Antiferromagnetic spin-1 bosons on the hyperkagome lattice at filling 1

Each site of the infinite hyperkagome lattice (corner-sharing triangles in three dimensions) holds any number of spin-1 bosons, with Cartesian components a, b, c, total number n and total spin S. A site has 4 neighbours.
H = −Σ_⟨ij⟩ K_ij + Σ u_i, with K_ij = a_i†a_j + b_i†b_j + c_i†c_j + h.c. and u = 2n(n − 1) + (S² − 2n).
Bound e, the lowest energy per site at mean density ⟨n⟩ = 1.

Bounds and percentage ranges are rounded outwards (lower ends down, upper ends up). Gaps and other percentages come from the printed numbers.

Anderson's bound writes H as a sum of overlapping cluster Hamiltonians h, each at least its lowest level. A chemical potential handles the density: replacing u by v = u + n shifts e by 1. Each h conserves N = Σ n, so small N can be diagonalized (levels at or near the minimum are rounded down, to certified floors). For the tail of large N, h is bounded by a sum of one-site floors, since ±K_ij ≤ n_i + n_j, and S² ≥ 0 gives u ≥ −4n + 2n².
A bond has h = −K₁₂ + ¼(v₁ + v₂). For N = 0…5 the lowest levels are 0, −0.75, −1.5001, −1.438, −1.396, −0.341. For whole n the floor is 0.5n² − 1.75n ≥ n − 3.75 on each end, so h ≥ N − 7.5, which is at least −1.5 from N = 6 on. So e ≥ −1 + 2 × (−1.5001) ≥ −4.001.

Trial states bound e from above. The best Gutzwiller product of one-site states that was found has probabilities P(0), P(1), … ≈ 0.282, 0.471, 0.215, 0.030, 0.002, <0.001, … with a condensate amplitude of 0.94. From its unrounded amplitudes, on-site energy 0.7515 and hopping −3.5187 give e ≤ −2.767. Products of clusters of 2 sites, holding 1/4 of the bonds, give −2.788.

In the table, a cluster's bonds first have equal weights within a class, each with its share of its ends. Then each u, n and bond gets its own weight. The chemical potential is optimized for every entry. Sectors up to the listed N are certified one by one, on symmetric states, which hold the lowest level by Perron–Frobenius. Gaps from the reweighted bounds to −2.788 are relative to T = 3.52, the size of the hopping energy in the cluster product.
clusters | sites | N ≤ | states in the largest sector | e ≥ (equal) | e ≥ (reweighted) | gap | seconds
bonds | 2 | 11 | 2184 | −4.001 | −4.001 | 34% | 0.2
pairs of adjacent bonds | 3 | 10 | 22194 | −3.402 | −3.401 | 17% | 2
triangles | 3 | 10 | 7608 | −3.369 | −3.369 | 17% | 0.4

At the optimum the 3-site cluster has N = 2 and 4 with weights 0.50 and 0.50, and P(n) ≈ 0.293, 0.442, 0.237, 0.027, 0.001, <0.001, …, against 0.281, 0.472, 0.215, 0.030, 0.002, <0.001, … in the cluster product. Thus −3.369 ≤ e ≤ −2.788, and the Gutzwiller bound is too high by 0.59% to 18% of T.

With the hopping scaled by s, using reweighted triangles:
s | e ≥ | Gutzwiller e ≤
1/4 | −0.710 | −0.487
1/2 | −1.538 | −1.135
3/4 | −2.435 | −1.913
5/4 | −4.325 | −3.664
3/2 | −5.293 | −4.588
2 | −7.251 | −6.481
As e is concave in s, the true hopping energy at s = 1 is at least (−7.251 + 2.788)/1 = −4.463 and at most (−2.788 + 0.71)/0.75 < −2.770.